Blume–Capel model on the hexagonal lattice of chains, with J₁, J₂ and D

The infinite hexagonal lattice of chains consists of the integer points (x, y, z), with metric R² = 3x² + 3xy + 3y² + 2z². Each site has a spin S = 0 or ±1, and H = Σ J SᵢSⱼ + Σ D Sᵢ², counting each pair once, with couplings labelled by symmetry class.

class | R² | example | pairs per site
1 | 2 | (0,0,0) to (0,0,1) | 1
2 | 3 | (0,0,0) to (1,0,0) | 3

Bound the ground-state energy per site, E₀, for (J₁, J₂, D) = (1, 1, 2), (3, 2, 1) and (−5, 2, 1).

With spatial averages Q = ⟨S²⟩ and C = ⟨SᵢSⱼ⟩, the energy per site is E = J₁C₁ + 3J₂C₂ + DQ. An inequality that holds in every state of a small cluster can be averaged over all the cluster's symmetry images. That makes it a linear constraint on these moments in any configuration, periodic or not. Below, a, b, c, … are the values on a cluster's sites, in order, and brackets give the classes of their pairs. Each step adds a constraint that the last optimum violates, and minimizes E again. The steps were picked from a wider search, with the final certificate known.

For (1, 1, 2), E = 2Q + C₁ + 3C₂. Term by term, E ≥ −4 at the moments (Q, C₁, C₂) = (0, −1, −1).
On the pair a (0,0,0), b (1,0,0) [in class 2], a² + b² + 2ab ≥ 0 in all 3² states, so L₁ = Q + C₂ ≥ 0. It was −1 at the last optimum; now linear programming gives E ≥ −2 at (1, −1, −1).
On the equilateral triangle a (0,0,0), b (1,0,0), c (0,1,0) [all pairs in class 2], a² + b² + c² + 2ab + 2ac + 2bc ≥ 0 in all 3³ states, so L₂ = Q + 2C₂ ≥ 0. It was −1; now E ≥ −1 at (0, −1, 0).
On (0,0,0), (0,0,1) [in class 1], a² + b² + 2ab ≥ 0 in all 3² states, so L₃ = Q + C₁ ≥ 0. It was −1; now E ≥ −1/2 at (1, −1, −1/2).
On the sites of L₂, ab + ac + bc ≥ −1 in all 3³ states, so L₄ = 1 + 3C₂ ≥ 0. It was −1/2; now E ≥ −1/3 at (2/3, −2/3, −1/3).
The certificate is E + 1/3 = L₂ + L₃ + (1/3)L₄, in which no term is negative. From above, a search of periodic cells suggests S = −1 where 2x − 2y + 3z ≡ 0, 1 mod 6; S = +1 for 3, 4; otherwise S = 0 (6-site cell). Per cell SᵢSⱼ sums to −4 over 6 and −6 over 18 pairs, which matches the optimum, so E₀ = −1/3.
Relative to the ordering energy (a uniformly random configuration’s energy minus this one’s), 4/3 + 1/3 = 5/3, the gap went 220%, 100%, 40%, 10%, 0, and dropping one constraint reopens it to 20% (L₂), 40% (L₃) or 10% (L₄). For general couplings the multipliers are D − J₁ on L₂, J₁ on L₃ and (2J₁ + 3J₂ − 2D)/3 on L₄. Varying J₂ alone, the proof holds for J₂ ≥ 2/3.

For (3, 2, 1), E = Q + 3C₁ + 6C₂. With L₁ to L₄, E ≥ −4 at (1, −1, −1/3).
The certificate is E + 4 = L₃ + 2L₄ + 2(1 + C₁). Take S = −1 where y + z ≡ 0 mod 2; otherwise S = +1 (2-site cell). Per cell SᵢSⱼ sums to −2 over 2 and −2 over 6 pairs, which matches the optimum, so E₀ = −4.
Relative to the ordering energy, 2/3 + 4 = 14/3, dropping one constraint reopens the gap to 7.1% (L₃) or 21% (L₄). As Q = 1 + L₃ − (1 + C₁), and Q ≤ 1 always, any configuration within ε of E₀ has 1 − (1/2)ε ≤ Q ≤ 1.

For (−5, 2, 1), E = Q − 5C₁ + 6C₂. With L₁ to L₄, E ≥ −19/3 at (2/3, 1, −1/3).
On the sites of L₃, the integer N = a−b has ⟨N⟩ = 0 and ⟨N²⟩ = 2Q − 2C₁, so N(N−1) ≥ 0 gives L₅ = Q − C₁ ≥ 0. It was −1/3; now E ≥ −6 at (1, 1, −1/3).
The certificate is E + 6 = 2L₄ + L₅ + 4(1 − C₁). Take S = −1 where y ≡ 0 mod 2; otherwise S = +1 (2-site cell). Per cell SᵢSⱼ sums to 2 over 2 and −2 over 6 pairs, which matches the optimum, so E₀ = −6.
Relative to the ordering energy, 2/3 + 6 = 20/3, the gap went 5.0%, 0, and dropping one constraint reopens it to 15% (L₄) or 5.0% (L₅). For general couplings the multipliers are J₂ on L₄, D on L₅ and −J₁ − D on (1 − C₁). Varying D alone, the proof holds for 0 ≤ D ≤ 5.

The searches whose results were kept took 0.01 s, with candidate clusters and inequalities already listed.